Making a bootstrap see the offset charge of a loop of three Josephson junctions

Superconducting islands 1 and 2 and the ground, 0, are joined by the junctions 1–0 (area 0.75), 1–2 (area 2) and 2–0 (area 0.5). A junction of the default area, 1, has capacitance C and Josephson energy 1, in units of e²/2C. A further capacitance 0.5C joins 1–2. H = 4(n − g)ᵀc⁻¹(n − g) + V, where c is the capacitance matrix in units of C, nⱼ = −i ∂/∂φⱼ counts Cooper pairs, with no cut-off, the offset charges are g = (0.2, 0.5), and
  V = −0.75 cos φ₁ − 0.5 cos φ₂ − 2 cos(φ₁ − φ₂).
Bound the ground energy E₀.

Bounds, including those on the charging energy, ε and the shift, are rounded outwards (lower ones down, upper ones up). Gaps and percentages come from the printed numbers.

Here c = [3.25, −2.5; −2.5, 3], so the charging energy at g = 0 is (24n₁² + 40n₁n₂ + 26n₂²)/7. With the offsets it is (1200n₁² + 2000n₁n₂ + 1300n₂² − 1480n₁ − 1700n₂ + 573)/350. With uⱼ = exp(iφⱼ), n − g has the same commutators as n, so squares alone can't prove more than the ground energy at g = 0. But charges are integers, which makes each of these products P nonnegative:
  n₁(n₁ − 1), n₂(n₂ − 1), (n₁ + n₂)(n₁ + n₂ − 1), (n₁ − n₂)(n₁ − n₂ + 1)

Subtracting
  1.3(n₁ + n₂)(n₁ + n₂ − 1)
leaves the charging energy (745n₁² + 1090n₁n₂ + 845n₂² − 1025n₁ − 1245n₂ + 573)/350, which is at least 0.2374 for all real n. Its offset can only raise the energy, so E₀ ≥ 0.2374 + min ε, where ε is the local energy of any exp F under (149n₁² + 218n₁n₂ + 169n₂²)/70 + V. Take
  F = 0.27 cos φ₁ + 0.17 cos φ₂ + 0.69 cos(φ₁ − φ₂)
  ∂₁F = −0.27 sin φ₁ − 0.69 sin(φ₁ − φ₂)
  ∂₂F = −0.17 sin φ₂ + 0.69 sin(φ₁ − φ₂)
  ε = (−633562 − 386160 cos φ₁ − 274440 cos φ₂ + 108621 cos 2φ₁ + 100062 cos(φ₁ + φ₂) − 1520062 cos(φ₁ − φ₂) + 48841 cos 2φ₂ + 149040 cos(2φ₁ − φ₂) + 140760 cos(φ₁ − 2φ₂) + 476100 cos(2φ₁ − 2φ₂))/1400000
A sum of squares proves ε ≥ −1.49, so E₀ ≥ −1.2526. On the charge states (−1, 1), (−1, 2), (0, 0), (0, 1), (1, 0),
  H = [853/350, −0.25, −1, −0.375, 0; −0.25, 1053/350, 0, −1, 0; −1, 0, 573/350, −0.25, −0.375; −0.375, −1, −0.25, 173/350, −1; 0, 0, −0.375, −1, 293/350],
and the vector (0.25, 0.29, 0.33, 1, 0.73) gives E₀ ≤ −0.69.

Level L imposes ⟨O†O⟩ ≥ 0 on products of up to L of V's exponentials, or up to L − 1 and one charge, and ⟨O†PO⟩ ≥ 0 on products of up to L − 1. The duals are checked exactly. The gap is the distance to the best upper bound, relative to the shift E₀(g) − E₀(0) ≈ 0.220.

L | free moments | lower bound without P | with P | gap | seconds
1 | 20 | −1.38 | −1.25 | 1.6 | 0.03
2 | 98 | −1.1281 | −0.9104 | 0.10 | 0.4
3 | 248 | −1.1120 | −0.8899 | 0.0064 | 8

A trial state with all |nⱼ| ≤ 15 gives E₀ ≤ −0.8885. At g = 0, the last bound without P and a similar trial state put E₀(0) in [−1.1120, −1.1085], so the shift lies in [0.2186, 0.2235]. At level 2 the heaviest term with P is about 1.2 O†PO, with P = (n₁ + n₂)(n₁ + n₂ − 1) and O ≈ 1 − 0.1u₁ − 0.1u₂ + 0.2u₁u₂⁻¹ + 0.1u₁⁻¹u₂, rounded to tenths and without any smaller terms.

kept at level 2 (selected cases) | lower bound | part of the full gain
no P | −1.1281 | 0%
only ⟨P⟩ ≥ 0 | −1.0038 | 57.1%
only single islands' P | −1.1062 | 10.1%
only P = n₁(n₁ − 1) | −1.1265 | 0.7%
only P = n₂(n₂ − 1) | −1.1062 | 10.1%
only P = (n₁ + n₂)(n₁ + n₂ − 1) | −0.9252 | 93.2%
everything | −0.9104 | 100%

The last optimum without P has ⟨n⟩ = g, and its least ⟨P⟩ is ⟨(n₁ + n₂)(n₁ + n₂ − 1)⟩ = −0.16, which no integer charge allows.

As the first offset varies:

g₁ | E₀, from level 2 and a trial state
0 | [−0.741, −0.722]
0.1 | [−0.796, −0.776]
0.3 | [−1.016, −0.995]
0.4 | [−1.084, −1.066]